Lowest level of a nonomino with repulsive, free and hard walls

· A B ·
C D E ·
F G H I

In the union of these 9 unit squares, a particle has the energy ∫|∇ψ|² + ∮αψ², so that ∂ψ/∂n + αψ = 0 on the boundary. Here α = ∞ (hard, ψ = 0) along the left of A and the right of BE; α = 0 (free, or Neumann) along the right of I and the top of I; and α = 0.5 on every other wall. Bound the lowest eigenvalue λ, in the continuum. How does λ respond to a change of one wall?

Bounds are rounded outwards (lower ones down, upper ones up). Gaps come from the printed bounds.

Along a straight run of squares, the energy per unit probability is at least the lowest level of an interval with the same length and end coefficients.

direction | runs | length | α at the ends | level ≥
along x | AB | 2 | ∞, ∞ | 2.467
along x | CDE | 3 | 0.5, ∞ | 0.525
along x | FGHI | 4 | 0, 0.5 | 0.072
along y | ADG, BEH | 3 | 0.5, 0.5 | 0.264
along y | CF | 2 | 0.5, 0.5 | 0.426
along y | I | 1 | 0, 0.5 | 0.426

No square's two runs are cheaper than G's, so slicing gives λ ≥ 0.336.

From above, try a piecewise bilinear ψ with these corner values:

 ·  0  2  0  ·
 9  0  6  0  ·
12 16 12  0  7
12 15 11  7  4

Summed over A to I, ∫|∇ψ|² = (136 + 136 + 748 + 832 + 576 + 76 + 102 + 502 + 148)/6 = 1628/3 and ∫ψ² = (208 + 208 + 3412 + 2992 + 1008 + 6844 + 6612 + 2260 + 778)/36 = 12161/18. The integral of ψ² is 2254/3 where α = 0.5. So λ ≤ 16530/12161 ≤ 1.360.

Hersch's method gives each shared edge its own number p, and adds p∫ψ² over that edge to the energy on one side and −p∫ψ² on the other, which changes nothing in total. Each square then separates into intervals with these Robin coefficients at their ends (α at walls), and λ is at least the lowest square's level. The table gives each interval's two coefficients and its ground state, with rounded constants and coordinates measured within the square, and adds up the exact levels, each rounded down.

square | x ends: ground state | y ends: ground state | level ≥
A | (∞, 0.5): sin(1.84x) | (−1.53, 0.5): cosh(1.60(1−y) + 0.32) | 3.373 − 2.551 = 0.822
B | (−0.5, ∞): sin(1.17(1−x)) | (−0.68, 0.5): cosh(0.743(1−y) + 0.82) | 1.358 − 0.552 = 0.806
C | (0.5, 0.05): cos(0.695x − 0.62) | (−0.09, 0.5): cos(0.566y + 0.16) | 0.483 + 0.320 = 0.803
D | (−0.05, 0.14): cos(0.284x + 0.17) | (−0.18, 1.53): sin(0.854(1−y) + 0.51) | 0.080 + 0.729 = 0.809
E | (−0.14, ∞): sin(1.48(1−x)) | (−1.11, 0.68): cosh(1.17(1−y) + 0.67) | 2.179 − 1.365 = 0.814
F | (0.5, −0.12): cos(0.532x − 0.75) | (0.5, 0.09): cos(0.726y − 0.60) | 0.283 + 0.527 = 0.810
G | (0.12, 0.06): cos(0.420x − 0.28) | (0.5, 0.18): cos(0.789y − 0.56) | 0.176 + 0.622 = 0.798
H | (−0.06, −0.43): cosh(0.742x − 0.081) | (0.5, 1.11): cos(1.17y − 0.41) | −0.552 + 1.359 = 0.807
I | (0.43, 0): cos(0.612(1−x)) | (0.5, 0): cos(0.653(1−y)) | 0.374 + 0.426 = 0.800

Hence λ ≥ 0.798, set by G. Subdividing tightens this. Each row below uses the optimal p on its grid for the lower bound, and Rayleigh–Ritz with piecewise biquadratic functions for the upper one. Graded parts grow as 1:3:5:… from both ends.

parts per side | numbers p | functions | lower | upper | gap/upper | time
1 | 11 | 43 | 0.805 | 1.104 | 27% | 5 ms
2 equal | 58 | 159 | 0.859 | 1.062 | 19% | 10 ms
4 graded | 260 | 607 | 0.926 | 1.020 | 9.2% | 20 ms
8 graded | 1096 | 2367 | 0.962 | 1.003 | 4.1% | 80 ms
16 graded | 4496 | 9343 | 0.979 | 0.997 | 1.8% | 0.5 s

With a single wall changed, the same two methods give these enclosures of λ, for seven of the eight walls.

wall | α | lower | upper
top of I | 0 → ∞ | 1.086 | 1.100
left of A | ∞ → 0 | 0.7839 | 0.7917
right of BE | ∞ → 0 | 0.5448 | 0.5494
right of I | 0 → ∞ | 1.071 | 1.089
left of CF | 0.5 → 0 | 0.791 | 0.810
top of C | 0.5 → 0 | 0.926 | 0.952
bottom of FGHI | 0.5 → 0 | 0.593 | 0.619